An angle-dependent inverse-square term in three dimensions

(a) In polar coordinates in three dimensions, let K = −∇² − 1/r + V(θ)/r² with V = 1 − cos θ + 4 cos²θ − 9 cos³θ (ħ²/2m = 1). Decide whether K is bounded below on states with L_z = 2, and if so enclose its lowest energy E₀ there.
(b) As in (a), with V = 1 − 4 cos θ + 4 cos²θ − 9 cos³θ.
(c) As in (a), with V = 1 − 9 cos θ + 4 cos²θ − 9 cos³θ.

Bounds are rounded outwards (lower ones down, upper ones up). Gaps and percentages come from the rounded numbers as printed.

(a) Let Λ be the lowest level with L_z = 2 of the angular operator H = L² + V. The radial problem has Λ/r², so by Hardy's inequality K is bounded below in this sector if Λ > −1/4, and not if Λ < −1/4. Writing ψ = f(θ) sin²θ e^(2iϕ) turns H into −Δ + V on f, where Δf = f″ + 5f′ cot θ, with weight sin⁵θ, and V gains the constant 6. With c = cos θ ∈ [−1, 1] and the constant 6 included, V = −9c³ + 4c² − c + 7.

For real W(θ), integrating ‖f′ + Wf‖² by parts gives H = A†A + U, with A = d/dθ + W and U = V + div W − W², where div W = W′ + 5W cot θ. As A†A ≥ 0, Λ ≥ inf U, and a number lies under U if the difference can be written with no negative term. With W = (bc² + a) sin θ, U = b²c⁶ + (2ab − b²)c⁴ + (8b − 9)c³ + (a² − 2ab + 4)c² + (6a − 2b − 1)c + 7 − a², and inf U is largest near a = 0.307 and b = 0.674. For W = (4c²/5 + 2/5) sin θ,
  div W = 32c³/5 + 4c/5 and W² = −16c⁶/25 + 12c²/25 + 4/25
  U = 16c⁶/25 − 13c³/5 + 88c²/25 − c/5 + 171/25
  U − 41/6 = 16c⁶/25 − 13c³/5 + 88c²/25 − c/5 + 1/150 = (3/2)(c − 1/15)² + c²(1 − c)[(1 − c)[(16/25)(c + 1)² + 32/25] + 1/25] + 3c²/50 ≥ 0
so Λ ≥ 41/6 > 6.833333.

Take f = 1 + c/2, so that f′ = −(1/2) sin θ. Averaging over the normalized measure, ⟨cⁿ⁺²⟩/⟨cⁿ⟩ = (n + 1)/(n + 7) and odd moments vanish, so ⟨c²⟩ = 1/7 and ⟨c⁴⟩ = 1/21. Then
  norm = ⟨c²/4 + c + 1⟩ = 1/28 + 1 = 29/28
  kinetic = ⟨−c²/4 + 1/4⟩ = −1/28 + 1/4 = 3/14
  potential = ⟨−9c⁵/4 − 8c⁴ − 21c³/4 + 19c²/4 + 6c + 7⟩ = −8/21 + 19/28 + 7 = 613/84
and Λ ≤ (3/14 + 613/84)/(29/28) = 631/87 < 7.252874.

So K is bounded below in this sector. Its Friedrichs extension has E₀ = −1/(1 + 2√(Λ + 1/4))², which increases with Λ: E₀ ≥ −1/(1 + 2√(85/12))² = −1/(1 + √255/3)² > −0.025014 and E₀ ≤ −1/(1 + 2√(2611/348))² < −0.023827.

So −0.025014 ≤ E₀ ≤ −0.023827, a gap of 5.0% of the binding energy. Numerically (uncertified) E₀ ≈ −0.0238700. On the same scale the lower bound misses it by 4.8%, and the upper by 0.18%.

(b) With c = cos θ ∈ [−1, 1] and the constant 6 included, V = −9c³ + 4c² − 4c + 7.

With W = (kc² + bc + a) sin θ, U = k²c⁶ + 2bkc⁵ + (2ak + b² − k²)c⁴ + (2ab − 2bk + 8k − 9)c³ + (a² − 2ak − b² + 7b + 4)c² + (−2ab + 6a − 2k − 4)c − a² − b + 7, and inf U is largest near a = 0.898, b = −0.400 and k = 1.02. For W = (26c²/25 − 2c/5 + 9/10) sin θ,
  div W = 208c³/25 − 14c²/5 + 83c/25 + 2/5 and W² = −676c⁶/625 + 104c⁵/125 − 594c⁴/625 − 14c³/125 + 611c²/500 − 18c/25 + 81/100
  U = 676c⁶/625 − 104c⁵/125 + 594c⁴/625 − 71c³/125 − 11c²/500 + c/25 + 659/100
  U − 329/50 = (c − 1/2)²[(676/625)c²(c + 3/26)² + (572/625)(c + 17/104)² + 6801/494000] + (1/152)(c + 13/50)² ≥ 0
so Λ ≥ 329/50 = 6.58.

Take f = 1 + c + c²/4, so that f′ = (−c/2 − 1) sin θ. Averaging over the normalized measure, ⟨cⁿ⁺²⟩/⟨cⁿ⟩ = (n + 1)/(n + 7) and odd moments vanish, so ⟨c²⟩ = 1/7, ⟨c⁴⟩ = 1/21 and ⟨c⁶⟩ = 5/231. Then
  norm = ⟨c⁴/16 + c³/2 + 3c²/2 + 2c + 1⟩ = 1/336 + 3/14 + 1 = 409/336
  kinetic = ⟨−c⁴/4 − c³ − 3c²/4 + c + 1⟩ = −1/84 − 3/28 + 1 = 37/42
  potential = ⟨−9c⁷/16 − 17c⁶/4 − 47c⁵/4 − 217c⁴/16 − 7c³/2 + 13c²/2 + 10c + 7⟩ = −85/924 − 31/48 + 13/14 + 7 = 8859/1232
and Λ ≤ (37/42 + 8859/1232)/(409/336) = 29833/4499 < 6.631030.

So K is bounded below in this sector. Its Friedrichs extension has E₀ = −1/(1 + 2√(Λ + 1/4))², which increases with Λ: E₀ ≥ −1/(1 + 2√(683/100))² = −1/(1 + √683/5)² > −0.025791 and E₀ ≤ −1/(1 + 2√(123831/17996))² < −0.025629.

So −0.025791 ≤ E₀ ≤ −0.025629, a gap of 0.63% of the binding energy. Numerically (uncertified) E₀ ≈ −0.0256839. On the same scale the lower bound misses it by 0.42%, and the upper by 0.21%.

(c) With c = cos θ ∈ [−1, 1] and the constant 6 included, V = −9c³ + 4c² − 9c + 7.

With W = (bc² + a) sin θ, U = b²c⁶ + (2ab − b²)c⁴ + (8b − 9)c³ + (a² − 2ab + 4)c² + (6a − 2b − 9)c + 7 − a², and inf U is largest near a = 1.42 and b = 0.549. For W = (7c²/12 + 17/12) sin θ,
  div W = 14c³/3 + 22c/3 and W² = −49c⁶/144 − 21c⁴/16 − 17c²/48 + 289/144
  U = 49c⁶/144 + 21c⁴/16 − 13c³/3 + 209c²/48 − 5c/3 + 719/144
  U − 143/30 = (c − 1/3)²[(c − 2/3)²[(49/144)(c + 1)² + 2387/1296] + (3709/3888 − 173c/216)] + (829/65610 − 4c/729) ≥ 0
so Λ ≥ 143/30 > 4.76666.

Take f = 1 + 2c + 3c²/2, so that f′ = (−3c − 2) sin θ. Averaging over the normalized measure, ⟨cⁿ⁺²⟩/⟨cⁿ⟩ = (n + 1)/(n + 7) and odd moments vanish, so ⟨c²⟩ = 1/7, ⟨c⁴⟩ = 1/21 and ⟨c⁶⟩ = 5/231. Then
  norm = ⟨9c⁴/4 + 6c³ + 7c² + 4c + 1⟩ = 3/28 + 1 + 1 = 59/28
  kinetic = ⟨−9c⁴ − 12c³ + 5c² + 12c + 4⟩ = −3/7 + 5/7 + 4 = 30/7
  potential = ⟨−81c⁷/4 − 45c⁶ − 237c⁵/4 − 185c⁴/4 − 14c³ + 17c² + 19c + 7⟩ = −75/77 − 185/84 + 17/7 + 7 = 5777/924
and Λ ≤ (30/7 + 5777/924)/(59/28) = 9737/1947 < 5.00103.

So K is bounded below in this sector. Its Friedrichs extension has E₀ = −1/(1 + 2√(Λ + 1/4))², which increases with Λ: E₀ ≥ −1/(1 + 2√(301/60))² > −0.03331 and E₀ ≤ −1/(1 + 2√(40895/7788))² < −0.03208.

So −0.03331 ≤ E₀ ≤ −0.03208, a gap of 3.8% of the binding energy. Numerically (uncertified) E₀ ≈ −0.032462. On the same scale the lower bound misses it by 2.6%, and the upper by 1.2%.